Closed-form bounds for a C₂₂H₁₆ hydrocarbon with four hexagons in the Hubbard model

The molecule is C₂₂H₁₆, with the SMILES C=Cc1ccc(-c2ccc3c(ccc4ccccc43)c2)cc1. Its 22 carbons, numbered in that order, have one π orbital each, and the 25 bonds are 1–2–…–19, 21–22, 3–22, 6–21, 7–20, 10–19, 11–20 and 14–19. The Hamiltonian is H = −t Σ hᵢⱼ + U Σ nᵢ↑nᵢ↓, where hᵢⱼ = Σσ (c†ᵢσ cⱼσ + h.c.) hops along a bond. Here t = 1 and U = 4, so energies are in units of t.

We bracket E₀, the lowest energy of this finite lattice model with 22 π electrons, from the bond graph and its spectrum. Working figures are rounded, while bounds come from interval arithmetic.

Bounds are rounded outwards (lower ones down, upper ones up), and working figures to the nearest. Gaps and percentages come from the printed bounds, and a percentage after “at least” is rounded down.

The graph is bipartite, with the 11 atoms 1, 3, 5, 7, 9, 11, 13, 15, 17, 19 and 21 on one sublattice and 11 on the other, so by Lieb's theorem the ground state has spin 0. Its adjacency matrix A has no zero eigenvalues, and the eigenvalues are ±x, where y = x² solves y¹¹ − 25y¹⁰ + 265y⁹ − … − 100 = 0. So x = 2.4657, 2.2455, 1.9682, 1.6472, 1.4746, 1.2114, 1.1307, 1, 0.8434, 0.6077 and 0.5381. Dropping the repulsion gives E₀ ≥ −2Σx ≥ −30.266.

At half filling the repulsion equals 2Σ(nᵢ − 1)². Give each atom all of its repulsion and half of each hop. Its d neighbours act as one orbital with hopping √d/2, so that star's lowest energy is 1 − √(1 + d). With one of degree 1, 14 of degree 2 and seven of degree 3, E₀ ≥ −0.4143 − 14×0.7321 − 7×1.0000 = −17.6637.

Langer and Mattis's bound splits H − 22 by spin, into two copies of Tσ + Σsᵢ(nᵢσ − ½), where Tσ is one spin's hopping and sᵢ = 2nᵢ,−σ − 1 = ±1 is conserved. With s the diagonal matrix of those signs, each is at least −½tr√(A² + 1 − (As + sA)). Changing sign on one sublattice reverses only the last term, so by concavity it can be dropped:
E₀ ≥ 22 − tr√(A² + 1) ≈ 22 − 2(2.6608 + 2.4581 + 2.2077 + 1.9270 + 1.7817 + 1.5708 + 1.5095 + 1.4142 + 1.3082 + 1.1702 + 1.1356) = −16.2876, and the certified bound is E₀ ≥ −16.288.

Counting closed walks avoids the eigenvalues. From tr A² = 50, Jensen's inequality gives E₀ ≥ 22 − 22√(25/11 + 1) ≥ −17.800. The graph has 25 bonds, 35 two-bond paths, 49 three-bond paths, seven three-armed stars and four 6-cycles, so tr A⁴ = 2×25 + 4×35 = 190 and tr A⁶ = 2×25 + 12×35 + 6×49 + 12×7 + 12×4 = 896. The Gauss rule with these moments of y = x² has nodes at the roots of 140y² − 851y + 725, 1.0247 and 5.0539, with weights 15.1855 and 6.8145. It can only overestimate √(y + 1), whose fourth derivative is negative, so E₀ ≥ −16.375, which recovers 94% of the 1.512 that Jensen lost.

For upper bounds, let the two spins fill the negative levels of −A with opposite staggered potentials ±Δ. At Δ = 1.5, with ω = √(x² + Δ²), each eigenvalue ±x contributes −x²/ω to the hopping energy and Δ/ω to the total staggered moment.

x | eigenvalues | ω | x²/ω | Δ/ω
2.4657 | 2 | 2.8861 | 2.1065 | 0.5197
2.2455 | 2 | 2.7004 | 1.8672 | 0.5555
1.9682 | 2 | 2.4746 | 1.5654 | 0.6062
1.6472 | 2 | 2.2278 | 1.2179 | 0.6733
1.4746 | 2 | 2.1034 | 1.0338 | 0.7131
1.2114 | 2 | 1.9281 | 0.7611 | 0.7780
1.1307 | 2 | 1.8784 | 0.6806 | 0.7986
1.0000 | 2 | 1.8028 | 0.5547 | 0.8320
0.8434 | 2 | 1.7208 | 0.4134 | 0.8717
0.6077 | 2 | 1.6184 | 0.2282 | 0.9268
0.5381 | 2 | 1.5936 | 0.1817 | 0.9413

The hopping energy is −21.2210, and the moment per atom is m = 0.74693. Each atom's double occupancy is (1 − mᵢ²)/4, and uneven moments only lower the total, so this spin-density wave's repulsion is at most 22(1 − m²) ≈ 9.7261, and E₀ ≤ −11.494. A self-consistent unrestricted determinant reaches −11.539, with |n↑ − n↓| = 0.87 (1), 0.77 (2, 4, 12, 13, 15, 20, 22), 0.76 (5, 8, 9, 16, 17, 18, 21), 0.68 (6, 7, 10, 19) and 0.67 (3, 11, 14) on the atoms in brackets.

A product of singlets puts the six-electron ground state on the hexagons {3, 4, 5, 6, 21, 22}, {7, 8, 9, 10, 11, 20} and {14, 15, 16, 17, 18, 19} (at most −3.6687 each) and the two-electron one on 1–2 and 12–13 (2 − √8 = −0.8284 each). The other five bonds average to zero, so E₀ ≤ −12.662.

With the product of singlets, −16.288 ≤ E₀ ≤ −12.662, a gap of 29% of that state's binding energy from separate atoms. A matrix-product state of bond dimension 200 reaches −14.207, so at least 42% of that gap is on the upper side. Redoing the closed-form constructions at other U, with Δ retuned (to 0, the free determinant, for U ≤ 2), gives:

U | E₀ ≥ | ≤ spin-density wave | ≤ product of singlets | gap to the best of these
0.5 | −27.672 | −27.515 | −25.356 | 0.57%
1 | −25.379 | −24.765 | −22.926 | 2.5%
2 | −21.586 | −19.265 | −18.700 | 12%
8 | −10.536 | −6.107 | −7.088 | 49%
16 | −5.925 | −3.106 | −3.673 | 61%